Ising triangular-lattice fragment of six spins with a mode that stretches three bonds

With Pauli matrices X, Y, Z, and no cut-off on the quanta, whose energy is the unit,
H = h + a†a + gV(a + a†), g = 0.5,
h = 0.5(X₁ + X₂ + X₃ + X₄ + X₅ + X₆) − 0.5(Z₁Z₂ + Z₂Z₃ + Z₃Z₄ + Z₃Z₆ + Z₄Z₅ + Z₄Z₆ + Z₅Z₆),
V = Z₁Z₂ + Z₃Z₆ + Z₄Z₅.
Enclose the lowest energy E.

Bounds are rounded outwards (lower ones down, upper ones up). Gaps come from the printed numbers.

h has the lowest level −4.294. With |A|² = A†A, dropping |a + gV|² leaves h − 0.25V² ≥ −6.142, where
V² = 3 + 2(Z₁Z₂Z₃Z₆ + Z₁Z₂Z₄Z₅ + Z₃Z₄Z₅Z₆).
The bound ignores the commutators
C = [h, V] = −i(Y₁Z₂ + Z₁Y₂ + Y₃Z₆ + Z₃Y₆ + Y₄Z₅ + Z₄Y₅),
D = [V, C] = −2(X₁ + X₂ + X₃ + X₄ + X₅ + X₆),
C†C = 6 + 2(X₁X₂ + X₃X₆ + X₄X₅) + 2(Y₁Z₂Y₃Z₆ + Y₁Z₂Z₃Y₆ + Z₁Y₂Y₃Z₆ + Z₁Y₂Z₃Y₆ + Y₁Z₂Y₄Z₅ + Y₁Z₂Z₄Y₅ + Z₁Y₂Y₄Z₅ + Z₁Y₂Z₄Y₅ + Y₃Y₄Z₅Z₆ + Y₃Z₄Y₅Z₆ + Z₃Y₄Z₅Y₆ + Z₃Z₄Y₅Y₆).

Eigenstates have ⟨[H, Va]⟩ = ⟨(C − V)a − gV²⟩ = 0. Adding cg times this and its adjoint turns the square into |a + g(1 − c)V − gcC|², and leaves h − g²[(1 + c²)V² − c(1 − c)D + c²C†C]. Its lowest level, a lower bound on E for any c, is at least −6.121 at c = 0.03, −6.112 at 0.05, −6.107 at 0.1, −6.126 at 0.15 and −6.170 at 0.2 (near the best of eleven values tried, 30 ms in all). For c = 0.1 the operator is
h − 0.2525V² + 0.0225D − 0.0025C†C = −0.7725 + 0.455(X₁ + X₂ + X₃ + X₄ + X₅ + X₆) − 0.005(X₁X₂ + X₃X₆ + X₄X₅) − 0.5(Z₁Z₂ + Z₂Z₃ + Z₃Z₄ + Z₃Z₆ + Z₄Z₅ + Z₄Z₆ + Z₅Z₆) − 0.005(Y₁Z₂Y₃Z₆ + Y₁Z₂Z₃Y₆ + Z₁Y₂Y₃Z₆ + Z₁Y₂Z₃Y₆ + Y₁Z₂Y₄Z₅ + Y₁Z₂Z₄Y₅ + Z₁Y₂Y₄Z₅ + Z₁Y₂Z₄Y₅ + Y₃Y₄Z₅Z₆ + Y₃Z₄Y₅Z₆ + Z₃Y₄Z₅Y₆ + Z₃Z₄Y₅Y₆) − 0.505(Z₁Z₂Z₃Z₆ + Z₁Z₂Z₄Z₅ + Z₃Z₄Z₅Z₆).

The adiabatic bound works with the coordinate q = (a + a†)/2 instead. The zero-point energy of an oscillator of frequency κ gives a†a ≥ (1 − κ²)q² − (1 − κ)/2, and what is left can be minimized at each q. The lowest level of h + qV is concave in q, so it lies above its chords, and its slope is at most 3 in size. At q = −1.75, −1.5, …, 1.75 it is at least −9.024, −8.302, −7.586, −6.88, −6.186, −5.514, −4.875, −4.294, −3.816, −3.514, −3.468, −3.7, −4.135, −4.689, −5.311. With κ = 0.1 the worst piece is −4.006 + 2.864q + 0.99q² − 0.45, at q ≈ −1.446, so E ≥ −6.528. A finer and wider grid gives −6.526 at κ = 0.1, and a coherent state at q = −1.4375 gives E ≤ −6.055.

Ritz gives −5.112 with 1 quantum, −5.558 with 2, −5.946 with 4 and −6.0659 with 8. From below, E ≥ x if every 64×64 pivot Fₙ = h + n − x − (n + 1)g²VFₙ₊₁⁻¹V is positive, where a completed square shows Fₙ ≥ n/2 for large n. With that and Ritz at 25 quanta, E is in [−6.0677391, −6.0677390] (0.2 s). Relative to the shift from h's level (≈ 1.77) the gaps are 4.2% (square), 2.2% (commutator) and 26% (adiabatic).

uncertified means | h | V² | D | C†C
lowest level at c = 0 | −4.10 | 8.16 | 3.44 | 6.76
at c = 0.1 | −4.05 | 8.33 | 3.02 | 6.71
Ritz state, with ⟨a†a⟩ ≈ 2.0 | −4.01 | 8.43 | 2.72 | 6.90

As g varies, with the lower bounds on the left:
g | square | commutator (c) | adiabatic (κ) | E | coherent state
0.125 | −4.392 | −4.384 (0.15) | −4.600 (0.7) | [−4.377, −4.376] | −4.369
0.25 | −4.704 | −4.681 (0.15) | −5.017 (0.4) | [−4.658, −4.657] | −4.638
0.375 | −5.275 | −5.241 (0.1) | −5.632 (0.2) | [−5.205, −5.204] | −5.186
0.5 | −6.142 | −6.107 (0.1) | −6.526 (0.1) | [−6.068, −6.067] | −6.055
0.75 | −8.798 | −8.769 (0.05) | −9.222 (0.05) | [−8.740, −8.739] | −8.733
1 | −12.651 | −12.631 (0.03) | −13.105 (0.05) | [−12.610, −12.609] | −12.606